Bottom of the lowest band, from local energies, in a hexagonal lattice with space group P6₃

A particle in the infinite continuum has H = −∇² + V, where

V = 0.1 C₁ + 0.2 C₂ − 0.05 C₃
C₁ = [sin x − sin y − sin(x − y)] sin z
C₂ = [sin x − sin y − sin(x − y)] cos z
C₃ = [sin(2x − y) − sin(x − 2y) − sin(x + y)] sin z

The coordinates are the phases bᵢ·r of the cell's reciprocal basis, so ∇² = ∂x² + ∂x∂y + ∂y² + 0.5∂z², with energies in units of ħ²b₁²/2m. Reciprocal vectors G = (h, j, l) have integer entries, and |G|² = h² + hj + j² + 0.5l². Bound the least energy E₀, which is measured from V's mean.

Bounds are rounded outwards (lower ones down, upper ones up). Percentages come from the printed numbers.

Term by term V ≥ −(0.1×3 + 0.2×3 + 0.05×3) = −1.05, and subdividing the cell proves V ≥ v = −0.581. To improve on E₀ ≥ −0.581, write H = (∇ + ∇S)†·(∇ + ∇S) + ε, with S real and periodic. Here ε = V + ∇²S − |∇S|² is the local energy of exp(−S). The first term is nonnegative and annihilates exp(−S), so min ε ≤ E₀ ≤ max ε (Barta).

Build S from C₁, C₂ and C₃. Each symmetrized wave C below has −∇²C = tC, so its coefficient in ∇Cᵢ·∇Cⱼ is that in CᵢCⱼ times (tᵢ + tⱼ − t)/2.

wave | t | size at most
C₁ | 1.5 | 3
C₂ | 1.5 | 3
C₃ | 3.5 | 3
C₄ = cos x + cos y + cos(x − y) | 1 | 3
C₅ = cos 2z | 2 | 1
C₆ = sin 2z | 2 | 1
C₇ = cos(2x − y) + cos(x − 2y) + cos(x + y) | 3 | 3
C₈ = [cos x + cos y + cos(x − y)] cos 2z | 3 | 3
C₉ = [cos x + cos y + cos(x − y)] sin 2z | 3 | 3
C₁₀ = cos 2x + cos 2y + cos(2x − 2y) | 4 | 3
C₁₁ = [cos(2x − y) + cos(x − 2y) + cos(x + y)] cos 2z | 5 | 3
C₁₂ = [cos(2x − y) + cos(x − 2y) + cos(x + y)] sin 2z | 5 | 3
C₁₃ = [cos 2x + cos 2y + cos(2x − 2y)] cos 2z | 6 | 3
C₁₄ = [cos 2x + cos 2y + cos(2x − 2y)] sin 2z | 6 | 3
C₁₅ = cos(3x − y) + cos(2x − 3y) + cos(x + 2y) | 7 | 3
C₁₆ = cos(3x − 2y) + cos(2x + y) + cos(x − 3y) | 7 | 3
C₁₇ = cos 3x + cos 3y + cos(3x − 3y) | 9 | 3
C₁₈ = [cos(3x − y) + cos(2x − 3y) + cos(x + 2y)] cos 2z | 9 | 3
C₁₉ = [cos(3x − y) + cos(2x − 3y) + cos(x + 2y)] sin 2z | 9 | 3
C₂₀ = [cos(3x − 2y) + cos(2x + y) + cos(x − 3y)] cos 2z | 9 | 3
C₂₁ = [cos(3x − 2y) + cos(2x + y) + cos(x − 3y)] sin 2z | 9 | 3
C₂₂ = [cos 3x + cos 3y + cos(3x − 3y)] cos 2z | 11 | 3
C₂₃ = cos(4x − 2y) + cos(2x − 4y) + cos(2x + 2y) | 12 | 3
C₂₄ = [cos(4x − 2y) + cos(2x − 4y) + cos(2x + 2y)] cos 2z | 14 | 3

C₁² = 3/4 − (1/2) C₄ − (3/4) C₅ + (1/2) C₇ + (1/2) C₈ − (1/4) C₁₀ − (1/2) C₁₁ + (1/4) C₁₃, so |∇C₁|² = 9/8 − (1/2) C₄ − (3/8) C₅ + (1/8) C₁₀ + (1/2) C₁₁ − (3/8) C₁₃
C₁C₂ = (3/4) C₆ − (1/2) C₉ + (1/2) C₁₂ − (1/4) C₁₄, so ∇C₁·∇C₂ = (3/8) C₆ − (1/2) C₁₂ + (3/8) C₁₄
C₁C₃ = −(1/4) C₁₅ + (1/4) C₁₆ + (1/4) C₁₈ − (1/4) C₂₀, so ∇C₁·∇C₃ = (1/4) C₁₅ − (1/4) C₁₆ − (1/2) C₁₈ + (1/2) C₂₀
C₂² = 3/4 − (1/2) C₄ + (3/4) C₅ + (1/2) C₇ − (1/2) C₈ − (1/4) C₁₀ + (1/2) C₁₁ − (1/4) C₁₃, so |∇C₂|² = 9/8 − (1/2) C₄ + (3/8) C₅ + (1/8) C₁₀ − (1/2) C₁₁ + (3/8) C₁₃
C₂C₃ = −(1/4) C₁₉ + (1/4) C₂₁, so ∇C₂·∇C₃ = (1/2) C₁₉ − (1/2) C₂₁
C₃² = 3/4 − (3/4) C₅ − (1/2) C₇ + (1/2) C₁₁ + (1/2) C₁₇ − (1/2) C₂₂ − (1/4) C₂₃ + (1/4) C₂₄, so |∇C₃|² = 21/8 − (15/8) C₅ − C₇ + (1/2) C₁₁ − (1/2) C₁₇ + C₂₂ + (5/8) C₂₃ − (7/8) C₂₄

For S = s₁C₁ + s₂C₂ + s₃C₃, ε has mean −1.125 s₁² − 1.125 s₂² − 2.625 s₃², and its terms include C₁ times 0.1 − 1.5 s₁, C₂ times 0.2 − 1.5 s₂ and C₃ times −0.05 − 3.5 s₃.

The coefficients 1/15, 2/15 and −1/70 would make ∇²S cancel V. Tuned for a term-by-term estimate, S = 0.067 C₁ + 0.13 C₂ − 0.014 C₃ gives
ε = −0.024577125 − 0.0005 C₁ + 0.005 C₂ − 0.001 C₃ + 0.0106945 C₄ − 0.004286625 C₅ − 0.0065325 C₆ + 0.000196 C₇ − 0.002673625 C₁₀ + 0.0061075 C₁₁ + 0.00871 C₁₂ − 0.004654125 C₁₃ − 0.0065325 C₁₄ + 0.000469 C₁₅ − 0.000469 C₁₆ + 0.000098 C₁₇ − 0.000938 C₁₈ + 0.00182 C₁₉ + 0.000938 C₂₀ − 0.00182 C₂₁ − 0.000196 C₂₂ − 0.0001225 C₂₃ + 0.0001715 C₂₄.
The waves add up to at most 0.17015 in size, so E₀ ≥ −0.1948.

Tuned for the true minimum, S = 0.063 C₁ + 0.12 C₂ − 0.014 C₃ gives
ε = −0.021179625 + 0.0055 C₁ + 0.02 C₂ − 0.001 C₃ + 0.0091845 C₄ − 0.003544125 C₅ − 0.00567 C₆ + 0.000196 C₇ − 0.002296125 C₁₀ + 0.0051175 C₁₁ + 0.00756 C₁₂ − 0.003911625 C₁₃ − 0.00567 C₁₄ + 0.000441 C₁₅ − 0.000441 C₁₆ + 0.000098 C₁₇ − 0.000882 C₁₈ + 0.00168 C₁₉ + 0.000882 C₂₀ − 0.00168 C₂₁ − 0.000196 C₂₂ − 0.0001225 C₂₃ + 0.0001715 C₂₄.
Subdivision proves −0.0837 ≤ ε ≤ 0.054 everywhere.

Since min ε is concave in S, it can be maximized numerically, and then proved by subdivision. The listed waves join S in order of their terms' sizes in the last ε above. The shortfall is measured from the upper end of −0.02595 ≤ E₀ ≤ −0.02594, which Ritz's method and a Schur complement give in 472 fully symmetric functions (the ground state is positive, so it has that symmetry).

waves in S | rounded coefficients of C₁, C₂, C₃ | E₀ ≥ | relative shortfall | time
C₁, C₂ and C₃ | 0.063, 0.12, −0.013 | −0.0825 | 218% | 0.1 s
+ C₄, C₁₂ | 0.063, 0.12, −0.013 | −0.0629 | 142% | 0.4 s
+ C₁₁, C₁₃, C₁₄ | 0.066, 0.13, −0.013 | −0.0404 | 56% | 0.6 s
+ C₅, C₆, C₁₀, C₁₉, C₂₁ | 0.067, 0.13, −0.014 | −0.0315 | 21% | 4.2 s
+ C₇, C₈, C₉, C₁₅, C₁₆, C₁₇, C₁₈, C₂₀, C₂₂, C₂₃, C₂₄ | 0.066, 0.13, −0.014 | −0.0294 | 13% | 1.0 s

The dual of the first row minimizes the energy over densities subject only to the uncertainty relation ⟨−∇²⟩ ≥ (9/16) ⟨C₁⟩²/⟨9/8 − (1/2) C₄ − (3/8) C₅ + (1/8) C₁₀ + (1/2) C₁₁ − (3/8) C₁₃⟩ and those for other mixtures of C₁, C₂ and C₃. These means are uncertified:

mean of | relaxed density | ground state
C₁ | −0.31 | −0.10
C₂ | −0.60 | −0.21
C₃ | 0.015 | 0.021
−∇² | 0.072 | 0.027

Second-order perturbation theory gives −0.1²×(3/4)/1.5 − 0.2²×(3/4)/1.5 − 0.05²×(3/4)/3.5 ≈ −0.025536, which is provably too high, by about 1.6% of |E₀|.